Five strictly correlated dipoles in a harmonic wire

On a continuous line, ρ is the density of oscillator levels of unit length, occupied by 2 in n = 0, 1 in n = 1 and 2 in n = 2. Pairs at distance d repel with w = 1/d³. V is the least mean repulsion of any plan, a joint distribution of the five positions with density ρ.

Bounds on the repulsion are rounded outwards (lower ones down, upper ones up), but the terms of a sum to the nearest. Gaps come from the printed numbers.

Let N(x) be the mean number to the left of x. For falling, convex w, Seidl's plan is optimal (Colombo, De Pascale and Di Marino): draw t uniformly from (0, 1), and put the dipoles where N(x) = t, t + 1, t + 2, t + 3 and t + 4. It keeps the count in every interval as steady as whole numbers allow. Here the dipoles' territories meet at x = −1.21, −0.31, 0.31 and 1.21.

To bound its energy, cut t into K equal slices. Since w is convex, a pair's mean repulsion in a slice is at least w at its mean distance (Jensen), and at most the chord of w there, drawn across all distances that the positions' ranges allow (w at the least, if they are unbounded). For K = 5, with the chords from unrounded positions:
t | ranges of the positions | mean positions | repulsion ≥ | ≤
0 to 0.2 | −∞ to −2.03, −1.21 to −1.02, −0.31 to −0.18, 0.31 to 0.46, 1.21 to 1.38 | −2.3208, −1.1155, −0.2445, 0.3825, 1.2938 | 0.5711 + 0.1117 + 0.0506 + 0.0212 + 1.5134 + 0.2975 + 0.0715 + 4.0569 + 0.2747 + 1.3213 ≥ 8.28 | 11.59
0.2 to 0.4 | −2.03 to −1.76, −1.02 to −0.83, −0.18 to −0.06, 0.46 to 0.63, 1.38 to 1.56 | −1.885, −0.925, −0.119, 0.542, 1.469 | 1.130 + 0.182 + 0.070 + 0.027 + 1.910 + 0.317 + 0.073 + 3.463 + 0.250 + 1.255 ≥ 8.67 | 11.14
0.4 to 0.6 | −1.76 to −1.56, −0.83 to −0.63, −0.06 to 0.06, 0.63 to 0.83, 1.56 to 1.76 | −1.656, −0.727, 0.000, 0.727, 1.656 | 1.247 + 0.220 + 0.074 + 0.028 + 2.603 + 0.325 + 0.074 + 2.603 + 0.220 + 1.247 ≥ 8.64 | 11.11
0.6 to 0.8 | −1.56 to −1.38, −0.63 to −0.46, 0.06 to 0.18, 0.83 to 1.02, 1.76 to 2.03 | −1.469, −0.542, 0.119, 0.925, 1.885 | 1.255 + 0.250 + 0.073 + 0.027 + 3.463 + 0.317 + 0.070 + 1.910 + 0.182 + 1.130 ≥ 8.67 | 11.14
0.8 to 1 | −1.38 to −1.21, −0.46 to −0.31, 0.18 to 0.31, 1.02 to 1.21, 2.03 to ∞ | −1.2938, −0.3825, 0.2445, 1.1155, 2.3208 | 1.3213 + 0.2747 + 0.0715 + 0.0212 + 4.0569 + 0.2975 + 0.0506 + 1.5134 + 0.1117 + 0.5711 ≥ 8.28 | 11.59

Averaging over the slices, with the last upper bound standing for V in gap/V:
K | V ≥ | V ≤ | gap/V | time
1 | 7.91 | no bound | – | 0.02 s
2 | 8.36 | 42.29 | 396% | 0.03 s
5 | 8.508 | 11.314 | 33% | 0.05 s
20 | 8.562 | 8.727 | 1.9% | 0.2 s
100 | 8.5667 | 8.5743 | 0.089% | 1 s
500 | 8.56703 | 8.56745 | 0.0049% | 5 s

The dual certificate is the Kantorovich potential u, whose slope at x is the leftward force from the other dipoles when one is at x. With u(−∞) = 0, uncertified and from unrounded positions:
x | ρ | N(x) | the others | u′ | u
−2.5 | 0.16 | 0.040 | −1.2, −0.3, 0.3, 1.2 | 1.14 | 0.61
−2 | 0.61 | 0.218 | −1.0, −0.2, 0.5, 1.4 | 3.43 | 1.68
−1.5 | 1.1 | 0.665 | −0.6, 0.1, 0.9, 1.8 | 4.61 | 3.82
−1 | 1.0 | 1.223 | −2.0, −0.2, 0.5, 1.4 | 3.82 | 6.10
−0.5 | 1.2 | 1.748 | −1.4, 0.1, 1.0, 1.9 | 13.63 | 9.91
0 | 1.7 | 2.500 | −1.7, −0.7, 0.7, 1.7 | 0.00 | 15.92
0.5 | 1.2 | 3.252 | −1.9, −1.0, −0.1, 1.4 | −13.63 | 9.91
1 | 1.0 | 3.777 | −1.4, −0.5, 0.2, 2.0 | −3.82 | 6.10
1.5 | 1.1 | 4.335 | −1.8, −0.9, −0.1, 0.6 | −4.61 | 3.82
2 | 0.61 | 4.782 | −1.4, −0.5, 0.2, 1.0 | −3.43 | 1.68
2.5 | 0.16 | 4.960 | −1.2, −0.3, 0.3, 1.2 | −1.14 | 0.61